Delsarte–Yudin and Cohn–Woo three-point bounds for 53 particles on the sphere S⁷ with the Yukawa repulsion exp(−2r)/r

N = 53 classical particles lie on the unit sphere in ℝ⁸, and r is the chord between two. The energy E sums exp(−2r)/r over all 1378 pairs, and E₀ is its minimum.

Bounds are rounded outwards (lower ones down, upper ones up). The percentages that pairs and triples leave or close come from the printed bounds, and shares of the slack are rounded so that they add up.

Write exp(−2r)/r as f(t), with t = x·y = 1 − r²/2. The zonal polynomials of S⁷ are P₁ = t, P₂ = (8t² − 1)/7, P₃ = (10t³ − 3t)/7, P₄ = (40t⁴ − 20t² + 1)/21, P₅ = (56t⁵ − 40t³ + 5t)/21, … By the addition theorem, each structure factor S_k = 1 + (2/53) Σ_pairs P_k(t) is a sum of squares. For h = Σ c_k P_k,
E = 1404.5 c₀ − 26.5 h(1) + Σ_pairs (f − h) + 26.5 Σ_(k≥1) c_k S_k,
so E₀ ≥ 1404.5 c₀ − 26.5 h(1) if h ≤ f and c₁, c₂, … ≥ 0.

Where should h touch f? The uniform moments are ⟨t^j⟩ = 0, 1/8, 0, 3/80, 0, … If S₁ to S_m vanished, a particle's 52 partners would have Σ t^j = 53⟨t^j⟩ − 1 = −1, 45/8, −1, 79/80, −1, … up to j = m. Rule m, the Gauss or Radau quadrature for these sums, puts w partners at each root t of a polynomial. As f's derivatives are nonnegative, its Hermite interpolant there is an h ≤ f. Each has c_k ≥ 0, and proves E₀ ≥ 26.5 Σ w f. The last column is the rule's own 1 + Σ w P_(m+1)(t), which no real configuration can make negative. All entries are calculated from the unrounded t and w.
m | polynomial | t (w) | f(t) | lower bound | S_(m+1)
1 | 52t + 1 | −0.019 (52) | 0.04029 | 55.5 | −6.4
2 | (t + 1)(408t − 37) | −1 (5.24), 0.091 (46.76) | 0.009158, 0.04998 | 63.20 | −6.0
3 | 352t² + 56t − 37 | −0.413 (21.3), 0.254 (30.7) | 0.02061, 0.07119 | 69.547 | −0.45
4 | (t + 1)(370t² + 38t − 37) | −1 (0.4), −0.372 (22.59), 0.269 (29) | 0.009158, 0.02199, 0.07367 | 69.885 | 1.3
At m = 5, 90t³ + 280t² + 29t − 28 has a root outside (−1, 1). Rule 4 has S₆ = 2.5, S₇ = 0.12, S₈ = 0.84, S₉ = 0.82, S₁₀ = 1.6, and nothing negative up to k = 18, so by duality those degrees add nothing.

For an explicit h of degree 4, round the nodes to −1, −0.4, −0.4, 0.3, 0.3 (doubled where h is tangent). Calculated unrounded and shown to 6 decimals, f's divided differences are
order 0: 0.009158, 0.021037, 0.021037, 0.079288, 0.079288
order 1: 0.019799, 0.032658, 0.083215, 0.190656
order 2: 0.021431, 0.072224, 0.153486
order 3: 0.039072, 0.116088
order 4: 0.059244
h = 0.009158 + 0.019799(t + 1) + 0.021431(t + 1)(t + 0.4) + 0.039072(t + 1)(t + 0.4)² + 0.059244(t + 1)(t + 0.4)²(t − 0.3)
= 0.040937 + 0.079729t + 0.116643t² + 0.127937t³ + 0.059244t⁴
= 0.057739 + 0.11811 P₁ + 0.127981 P₂ + 0.089556 P₃ + 0.031103 P₄.
Here f − h = (t + 1)(t + 0.4)²(t − 0.3)² f⁽⁵⁾(ξ)/120 ≥ 0, h(1) = 0.424489 and E₀ ≥ 69.84.

Could real particles follow rule 4? Call its shells A, B, C. The polynomials ℓ_a = Σ ℓ_ak P_k that are 1 on shell a and 0 on the others are 0.0314 + 0.1288 P₁ + 1.0975 P₂, 0.3578 − 1.8158 P₁ − 2.1736 P₂, 0.6109 + 1.687 P₁ + 1.0761 P₂. Sums of their products would be uniform averages, so a pair in shell c, at t, would carry 53 Σ ℓ_ak ℓ_bk P_k(t)/n_k − ℓ_a(1)δ_bc − ℓ_b(1)δ_ac triangles with the other sides a and b, where n_k = 1, 8, 35 counts harmonics. The table uses the unrounded t and ℓ, and takes each triangle on one of its sides.
ab on c | Gram determinant | count
AA on A | −4 | −0.749
AB on A | −1.882 | 2.164
AC on A | −0.534 | −2.01
BB on A | −0.553 | −7.906
BC on A | −0.011 | 28.335
CC on A | −0.289 | 2.678
BB on B | 0.483 | 6.035
BC on B | 0.726 | 15.7
CC on B | 0.663 | 12.797
CC on C | 0.822 | 17.998
The count is negative for AA on A, AC on A and BB on A. The count is positive, although a negative determinant forbids the triangle, for AB on A, BC on A and CC on A.

For three distinct particles x, y, z let u = x·y, v = x·z, p = y·z − uv and q = (1 − u²)(1 − v²). The zonal polynomials of the azimuths about x become Q₀ = 1, Q₁ = p, Q₂ = (7p² − q)/6, Q₃ = (3p³ − pq)/2, Q₄ = (33p⁴ − 18p²q + q²)/16, Q₅ = (143p⁵ − 110p³q + 15pq²)/48, … Averaged over triples, M_k[i, j] = 51⟨u^i v^j Q_k⟩ + ⟨u^(i+j) (1 − u²)^k⟩ is positive semidefinite, by the same addition theorem, and the Gram determinant requires q ≥ p². A semidefinite program adds this up to total degree D, and interval arithmetic verifies its bound.
D | moments | nearest shells t (w) with w > 0.06, uncertified | lower bound | seconds
8 | 40 | −1 (0.3), −0.81 (0.2), −0.37 (22.5), 0.27 (28.9) | 69.927 | 0.4
10 | 66 | −1 (0.1), −0.83 (0.7), −0.38 (20), −0.19 (2.9), 0.27 (28.3) | 69.972 | 1.4
12 | 101 | …, −0.87 (0.2), −0.54 (5.2), −0.31 (18.2), 0.1 (1.5), 0.28 (26.9) | 70.004 | 4.5
14 | 146 | …, −0.58 (3.1), −0.35 (18.2), −0.1 (2.3), 0.18 (4.3), 0.29 (23.7) | 70.023 | 11
16 | 203 | …, −0.4 (7.8), −0.29 (12), 0.07 (1.3), 0.26 (19.4), 0.32 (7.9) | 70.027 | 36

The best of 1000 numerical descents has, numerically, 10 kinds of site, with t from −0.676 to 0.391. Its verified energy gives 70.027 ≤ E₀ ≤ 70.234. Random positions average 86.34, so the correlation energy (the amount that the upper bound saves) is 16.11. Pairs alone leave 2.2% of the correlation energy. Triples close 12.0% of that at D = 8, 24.9% at D = 10, 34.1% at D = 12, 39.5% at D = 14 and 40.7% at D = 16, leaving 1.3%.

At D = 10 the gain over pairs (uncertified) falls to 81% without M₀, 19% without M₁, 44% without M₂ and 34% without M₃. It stays above 95% without any one of q ≥ p², M₄ and M₅. At D = 16, S₁ to S₆ are 0, 0.00044, 0, 0.035, 1.4, 2.0 in the relaxed optimum (where 0 means under 10⁻⁴) and 5.2×10⁻⁷, 0.0015, 0.0089, 0.060, 1.7, 1.5 in the trial. On the trial, the certificate's slack comes from penalized triangles (33%), M₃ (26%), M₂ (17%), M₄ (11%), M₀ (7%), M₁ (6%) and smaller terms (under 1%). No pair's slack can exceed the gap, so interval bounds on it show that a ground state has every r ≥ 0.29.